Spectral gap of a quantum graph with 13 vertices and 18 wires

The wires are AK, BD, CF, CJ, DG, DJ, EH, FH, GI, HJ, IJ of length 1; AB, AC, BJ, CE, EL, FI, GM of length 3. The Hamiltonian is −d²/dx², with ψ continuous and outgoing slopes that add up to zero at each vertex, so λ₁ = 0. Bound the gap λ₂. How far does it rise when two vertices are merged?

Bounds are rounded outwards (lower ones down, upper ones up). Percentages and ratios come from the printed bounds.

Cutting AK, EL or GM disconnects the graph, so rearrangement compares it only with an interval of the same length 32 (Nicaise): λ₂ ≥ π²/1024 ≥ 0.00963.

From above, take ψ linear on each wire, with A = −3, B = −3, C = 1, D = −2, E = 5, F = 1, G = −3, H = 2, I = −1, J = 0, K = −3, L = 11, M = −6.

wire | ℓ | ∫ψ′² | ∫ψ | ∫ψ²
AB | 3 | 0 | −9 | 27
AC | 3 | 16/3 | −3 | 7
AK | 1 | 0 | −3 | 9
BD | 1 | 1 | −5/2 | 19/3
BJ | 3 | 3 | −9/2 | 9
CE | 3 | 16/3 | 9 | 31
CF | 1 | 0 | 1 | 1
CJ | 1 | 1 | 1/2 | 1/3
DG | 1 | 1 | −5/2 | 19/3
DJ | 1 | 4 | −1 | 4/3
EH | 1 | 9 | 7/2 | 13
EL | 3 | 12 | 24 | 201
FH | 1 | 1 | 3/2 | 7/3
FI | 3 | 4/3 | 0 | 1
GI | 1 | 4 | −2 | 13/3
GM | 3 | 3 | −27/2 | 63
HJ | 1 | 4 | 1 | 4/3
IJ | 1 | 1 | −1/2 | 1/3
all | 32 | 56 | −1 | 1154/3

With its mean removed, λ₂ ≤ 56/(1154/3 − (−1)²/32) = 768/5275 ≤ 0.1456.

On all such functions, ∫ψ′² − 0.141∫ψ² has the diagonal (1.338, 1.338, 2.291, 2.859, 1.338, 2.098, 2.098, 2.859, 2.098, 4.004, 0.953, 0.1923, 0.1923) and the off-diagonals −1.0235 for ℓ = 1 and −0.4038 for ℓ = 3. Of its pivots 1.34, 1.22, 2.16, 1.99, 1.26, 1.58, 1.57, 1.15, 1.23, −4.18, 0.251, 0.024, 0.0074, one is negative, so these functions' gap exceeds 0.141. The rest of a general ψ vanishes at the vertices, adds its energy without a cross term, and costs at least π²/9. By Cauchy–Schwarz, 1/λ₂ ≤ 1/0.141 + 9/π², so λ₂ ≥ 0.1249. Dividing the wires into equal elements, the same two arguments give:

length | nodes | lower | upper | width/upper | time
1 | 27 | 0.1293 | 0.1311 | 1.4% | 3 ms
1/2 | 59 | 0.12957 | 0.13001 | 0.34% | 5 ms
1/4 | 123 | 0.12963 | 0.12974 | 0.085% | 10 ms
1/8 | 251 | 0.129644 | 0.129672 | 0.022% | 50 ms

On a wire of length ℓ, a solution of energy k² is fixed by its end values, which allows an exact count. The number of levels below k² is Σ⌊kℓ/π⌋ plus the number of negative Gaussian pivots of the vertex matrix with diagonal Σ cot kℓ and off-diagonals −1/sin kℓ.

Here every kℓ is below π, so only the pivots count.

k | pivots, A to M | count
0.36006 | 3.72, 3.38, 6.00, 5.57, 3.51, 4.42, 4.40, 3.25, 3.46, −11.1, 0.740, 0.065, 0.00024 | 1
0.36007 | 3.72, 3.38, 6.00, 5.57, 3.51, 4.42, 4.40, 3.25, 3.46, −11.1, 0.740, 0.065, −3.0×10⁻⁵ | 2

The count alone gives 0.1296432 ≤ λ₂ ≤ 0.1296505, and its lower bound is 13 times the first one. The elements' best lower bound is sharper, so in all 0.129644 ≤ λ₂ ≤ 0.1296505.

Merging is one constraint, so the new gap lies between λ₂ and λ₃. The same count gives λ₃ ≤ 0.1593, and is repeated for eight of the 78 pairs, starting where the trial ψ differs most.

merged | trial ψ at its vertices | new λ₂ ≥ | new λ₂ ≤ | change of midpoint
L with M | 11, −6 | 0.15237 | 0.15238 | +18%
H with L | 2, 11 | 0.15819 | 0.15820 | +22%
J with M | 0, −6 | 0.13510 | 0.13511 | +4.2%
C with E | 1, 5 | 0.15338 | 0.15339 | +18%
B with M | −3, −6 | 0.13126 | 0.13127 | +1.2%
C with I | 1, −1 | 0.13437 | 0.13438 | +3.6%
D with I | −2, −1 | 0.13075 | 0.13076 | +0.85%
G with K | −3, −3 | 0.12969 | 0.12970 | +0.04%

Among these, the largest rise is 22%, for H with L.